A random-field ferromagnet on the square lattice, repeating every 36 sites

The infinite square lattice consists of the integer points (x, y), with metric R² = x² + y². Spins σ = ±1 have H = −Σ J σσ′ − Σ η σ, with bonds on the pairs at R² = 1. The couplings have periods (6,0) and (0,6). Counting x from 0 along each row, the rows y = 0 to 5 of a cell are abcdef, ghijkl, mnopqr, stuvwx, yzABCD, FGKLMN. Two letters name a bond, which may cross into the next cell. Unless listed, J = 1 and η = 0.

Sample 1: η = −1 on y, C, L; η = −2 on n, M; η = 2 on b, s, v, D; η = −3 on m, t, w, B, F; η = −4 on u, A; η = 4 on N.
Sample 2: η = −1 on x, z, D; η = 1 on F; η = −2 on l; η = 2 on o, q, u; η = −3 on a, d, e, f, i, j, A; η = 3 on p; η = −4 on g, n, t, v, w; η = 4 on h, B, L, N.
Sample 3: η = −1 on s; η = 1 on a, f, i, q; η = −2 on p, K; η = 2 on b, e, j, n; η = −3 on c, d, g, o, y, B, C; η = 3 on r, w; η = −4 on h, L.
Sample 4: η = −1 on b, t, N; η = 1 on e, j, n, q, w, z; η = −2 on u, A; η = 2 on c, f, x, G; η = −3 on i, k, K; η = 3 on l, m, s; η = −4 on F; η = 4 on g, B, C.

Bound each sample's ground-state energy per cell, E₀, over all configurations of the infinite lattice.

Per cell, E = −S + 2W, where S is the sum of the strengths |J| and |η|, and W is that sum over the broken (positive) terms. A path of bonds between opposite fields, written [a…b], must break a bond or an end's field. If such paths are weighted so that those through each term add to at most its strength, their total weight is at most W. Those tried here repeat no letter and have at most 6 terms.

Sample 1 has S = 114. Its shortest candidates have 3 terms ([CD], [FN], [MN], [ms], [st], [sy], [uv], [vB], [vw], [yD]), and the best weights give W ≥ 8. Breaking ms, st, CD, FN, MN, v, y in every cell (a single letter is a field) would pay for these, but gives [bhn] no break. Allowing up to 4, 5 terms (36, 99 candidates) gives 11, 12.
The certificate puts weight 1 on [ms], [st], [uv], [vw], [yD], [FN], [MN], [bhn], [baF], [wxD], [CDN], [MefN]. So E₀ ≥ −114 + 2·12 = −90.
Setting σ = −1 on the whole cell breaks b, s, v, D, N, so W = 12 and E₀ = −90. The shortest paths proved 67% of W.

Sample 2 has S = 144. Its shortest candidates have 3 terms ([AB], [DN], [aF], [dL], [fN], [gh], [hi], [hn], [io], [jp], [no], [pv], [qw], [tu], [uA], [uv], [vB]), and the best weights give W ≥ 16. Breaking aF, dL, fN, gh, hi, hn, io, jp, no, pv, qw, vB, AB, DN, u in every cell would pay for these, but gives [abh] no break. Allowing up to 4, 5 terms (74, 218 candidates) gives 23, 24.
The certificate puts weight 1 on [aF], [dL], [fN], [gh], [hn], [hi], [io], [jp], [pv], [qw], [uA], [uv], [vB], [AB], [abh], [ekq], [eML], [nop], [out], [wCB], [xDN], [AKL], [zGFN], [DCMN]. So E₀ ≥ −144 + 2·24 = −96.
Setting σ = +1 only on B, L, M, N breaks dL, eM, fN, vB, AB, BC, CM, DN, FN, KL, h, o, p, q, u, F, so W = 24 and E₀ = −96. The shortest paths proved 67% of W.

Sample 3 has S = 124. Its shortest candidates have 3 terms ([ag], [bc], [bh], [ci], [de], [dj], [hi], [hn], [io], [jp], [no], [pq], [wC]), and the best weights give W ≥ 11. Breaking ag, bc, bh, de, dj, hn, jp, no, pq, wC, i in every cell would pay for these, but gives [aFy] no break. Allowing up to 4, 5 terms (58, 174 candidates) gives 17, 18.
The certificate puts weight 1 on [ag], [bh], [bc], [dj], [de], [hn], [io], [jp], [no], [pq], [wC], [eML], [gmr], [glr], [rxs], [wvB], [fNFy], [wxDy]. So E₀ ≥ −124 + 2·18 = −88.
Setting σ = −1 on the whole cell breaks a, b, e, f, i, j, n, q, r, w, so W = 18 and E₀ = −88. The shortest paths proved 61% of W.

Sample 4 has S = 127. Its shortest candidates have 3 terms ([AB], [FG], [GK], [bG], [bc], [cK], [ci], [ek], [fN], [ij], [jk], [kl], [kq], [nt], [st], [tz], [zA]), and the best weights give W ≥ 12. Breaking ek, fN, kl, kq, zA, AB, c, j, t, G in every cell would pay for these, but gives [bhn] no break. Allowing up to 4 terms (62 candidates) gives 20.
The certificate puts weight 1 on [ci], [cK], [ek], [ij], [kq], [kl], [st], [zA], [AB], [FG], [GK], [bag], [fNF], [faF], [ghi], [nou], [syF], [uvw], [BLK], [CDN]. So E₀ ≥ −127 + 2·20 = −87.
Setting σ = +1 on the whole cell breaks b, i, k, t, u, A, F, K, N, so W = 20 and E₀ = −87. The shortest paths proved 60% of W.

All this took 1 s.